Pair creation of bosons on a tree of five sites

The a are boson annihilation operators. Enclose the lowest eigenvalue E₀ of
  (a) H = 9a₁†a₁ + 9a₂†a₂ + 9a₃†a₃ + 9a₄†a₄ + 9a₅†a₅ + (2a₁a₂ + 2a₂a₃ + 2a₂a₄ + 2a₄a₅ + h.c.)
  (b) H = 8a₁†a₁ + 12a₂†a₂ + 8a₃†a₃ + 12a₄†a₄ + 8a₅†a₅ + (4a₁a₂ + 4a₂a₃ + 3a₂a₄ + 3a₄a₅ + h.c.)
  (c) H = 7a₁†a₁ + 7a₂†a₂ + 7a₃†a₃ + 7a₄†a₄ + 7a₅†a₅ + (2a₁a₂ + 2a₂a₃ + 2a₂a₄ + 2a₄a₅ + h.c.)
  (d) H = 12a₁†a₁ + 12a₂†a₂ + 12a₃†a₃ + 12a₄†a₄ + 12a₅†a₅ + (2a₁a₂ + 2a₂a₃ + 3a₂a₄ + 3a₄a₅ + h.c.)

Bounds are rounded outwards (lower ones down, upper ones up). Percentages come from the rounded numbers as printed.

(a) Write |A|² for A†A, and share each pair term between the squares of its two sites:
  |8a₁ + a₂†|² = 1 + 64a₁†a₁ + a₂†a₂ + (8a₁a₂ + h.c.)
  |a₁† + 8a₂ + a₃† + a₄†|² = 3 + a₁†a₁ + 64a₂†a₂ + a₃†a₃ + a₄†a₄ + (8a₁a₂ + a₃†a₁ + a₄†a₁ + 8a₂a₃ + 8a₂a₄ + a₄†a₃ + h.c.)
  |a₂† + 8a₃|² = 1 + a₂†a₂ + 64a₃†a₃ + (8a₂a₃ + h.c.)
  |a₂† + 8a₄ + a₅†|² = 2 + a₂†a₂ + 64a₄†a₄ + a₅†a₅ + (8a₂a₄ + a₅†a₂ + 8a₄a₅ + h.c.)
  |a₄† + 8a₅|² = 1 + a₄†a₄ + 64a₅†a₅ + (8a₄a₅ + h.c.)
Subtracting these from H with weights 1/8, 1/8, 1/8, 1/8, 1/8 leaves R, where
  8R = −8 + 7a₁†a₁ + 5a₂†a₂ + 7a₃†a₃ + 6a₄†a₄ + 7a₅†a₅ − (a₃†a₁ + a₄†a₁ + a₅†a₂ + a₄†a₃ + h.c.).
Its quadratic part is diagonally dominant, hence nonnegative, so E₀ ≥ −1.

For an upper bound, take (9 − a₁†a₂† − a₂†a₃† − a₂†a₄† − a₄†a₅†)|0⟩. With amplitudes v₀ and vᵢⱼ, pair couplings g and frequencies ω, the energy is 2v₀Σ gᵢⱼvᵢⱼ + Σ (ωᵢ + ωⱼ)vᵢⱼ² over the squared norm. So ⟨H⟩ = [18·(−8) + 18 + 18 + 18 + 18]/85 = −72/85 ≤ −0.8470.

Hence −1 ≤ E₀ ≤ −0.8470, a gap of 18% of the trial energy's depth below the vacuum (at 0). Numerically (uncertified) E₀ ≈ −0.9248, so the upper bound has 51% of the slack.

(b) Take
  |4a₁ + a₂†|² = 1 + 16a₁†a₁ + a₂†a₂ + (4a₁a₂ + h.c.)
  |5a₁† + 22a₂ + 5a₃† + 3a₄†|² = 59 + 25a₁†a₁ + 484a₂†a₂ + 25a₃†a₃ + 9a₄†a₄ + (110a₁a₂ + 25a₃†a₁ + 15a₄†a₁ + 110a₂a₃ + 66a₂a₄ + 15a₄†a₃ + h.c.)
  |a₂† + 4a₃|² = 1 + a₂†a₂ + 16a₃†a₃ + (4a₂a₃ + h.c.)
  |3a₂† + 22a₄ + 4a₅†|² = 25 + 9a₂†a₂ + 484a₄†a₄ + 16a₅†a₅ + (66a₂a₄ + 12a₅†a₂ + 88a₄a₅ + h.c.)
  |a₄† + 6a₅|² = 1 + a₄†a₄ + 36a₅†a₅ + (6a₄a₅ + h.c.)
Subtracting these from H with weights 3/8, 1/44, 3/8, 1/44, 1/6 leaves R, where
  132R = −373 + 189a₁†a₁ + 6a₂†a₂ + 189a₃†a₃ + 83a₄†a₄ + 216a₅†a₅ − (75a₃†a₁ + 45a₄†a₁ + 36a₅†a₂ + 45a₄†a₃ + h.c.).
The quadratic part of 132R is 6|a₂ − 6a₅|² + (1/21)|63a₁ − 25a₃ − 15a₄|² + (22/161)|−20a₃ + 23a₄|² + (7216/69)|a₃|², so E₀ ≥ −373/132 ≥ −2.8258.

For an upper bound, take (16 − 3a₁†a₂† − 3a₂†a₃† − 2a₂†a₄† − 2a₄†a₅†)|0⟩. So ⟨H⟩ = [32·(−36) + 20·9 + 20·9 + 24·4 + 20·4]/282 = −308/141 ≤ −2.1843.

Hence −2.8258 ≤ E₀ ≤ −2.1843, a gap of 29% of the trial energy's depth below the vacuum (at 0). Numerically E₀ ≈ −2.6966, so the upper bound has 80% of the slack.

(c) Take
  |6a₁ + a₂†|² = 1 + 36a₁†a₁ + a₂†a₂ + (6a₁a₂ + h.c.)
  |a₁† + 6a₂ + a₃† + a₄†|² = 3 + a₁†a₁ + 36a₂†a₂ + a₃†a₃ + a₄†a₄ + (6a₁a₂ + a₃†a₁ + a₄†a₁ + 6a₂a₃ + 6a₂a₄ + a₄†a₃ + h.c.)
  |a₂† + 6a₃|² = 1 + a₂†a₂ + 36a₃†a₃ + (6a₂a₃ + h.c.)
  |a₂† + 6a₄ + a₅†|² = 2 + a₂†a₂ + 36a₄†a₄ + a₅†a₅ + (6a₂a₄ + a₅†a₂ + 6a₄a₅ + h.c.)
  |a₄† + 6a₅|² = 1 + a₄†a₄ + 36a₅†a₅ + (6a₄a₅ + h.c.)
Subtracting these from H with weights 1/6, 1/6, 1/6, 1/6, 1/6 leaves R, where
  6R = −8 + 5a₁†a₁ + 3a₂†a₂ + 5a₃†a₃ + 4a₄†a₄ + 5a₅†a₅ − (a₃†a₁ + a₄†a₁ + a₅†a₂ + a₄†a₃ + h.c.).
Its quadratic part is diagonally dominant, hence nonnegative, so E₀ ≥ −4/3 ≥ −1.3334.

For an upper bound, take (15 − 2a₁†a₂† − 2a₂†a₃† − 2a₂†a₄† − 2a₄†a₅†)|0⟩. So ⟨H⟩ = [30·(−16) + 14·4 + 14·4 + 14·4 + 14·4]/241 = −256/241 ≤ −1.0622.

Hence −1.3334 ≤ E₀ ≤ −1.0622, a gap of 26% of the trial energy's depth below the vacuum (at 0). Numerically E₀ ≈ −1.2244, so the upper bound has 60% of the slack.

(d) Take
  |11a₁ + a₂†|² = 1 + 121a₁†a₁ + a₂†a₂ + (11a₁a₂ + h.c.)
  |2a₁† + 22a₂ + 2a₃† + 3a₄†|² = 17 + 4a₁†a₁ + 484a₂†a₂ + 4a₃†a₃ + 9a₄†a₄ + (44a₁a₂ + 4a₃†a₁ + 6a₄†a₁ + 44a₂a₃ + 66a₂a₄ + 6a₄†a₃ + h.c.)
  |a₂† + 11a₃|² = 1 + a₂†a₂ + 121a₃†a₃ + (11a₂a₃ + h.c.)
  |3a₂† + 22a₄ + 3a₅†|² = 18 + 9a₂†a₂ + 484a₄†a₄ + 9a₅†a₅ + (66a₂a₄ + 9a₅†a₂ + 66a₄a₅ + h.c.)
  |3a₄† + 22a₅|² = 9 + 9a₄†a₄ + 484a₅†a₅ + (66a₄a₅ + h.c.)
Subtracting these from H with weights 1/11, 1/44, 1/11, 1/44, 1/44 leaves R, where
  44R = −52 + 40a₁†a₁ + 27a₂†a₂ + 40a₃†a₃ + 26a₄†a₄ + 35a₅†a₅ − (4a₃†a₁ + 6a₄†a₁ + 9a₅†a₂ + 6a₄†a₃ + h.c.).
Its quadratic part is diagonally dominant, hence nonnegative, so E₀ ≥ −13/11 ≥ −1.1819.

For an upper bound, take (15 − a₁†a₂† − a₂†a₃† − 2a₂†a₄† − 2a₄†a₅†)|0⟩. So ⟨H⟩ = [30·(−16) + 24 + 24 + 24·4 + 24·4]/235 = −48/47 ≤ −1.0212.

Hence −1.1819 ≤ E₀ ≤ −1.0212, a gap of 16% of the trial energy's depth below the vacuum (at 0). Numerically E₀ ≈ −1.1252, so the upper bound has 65% of the slack.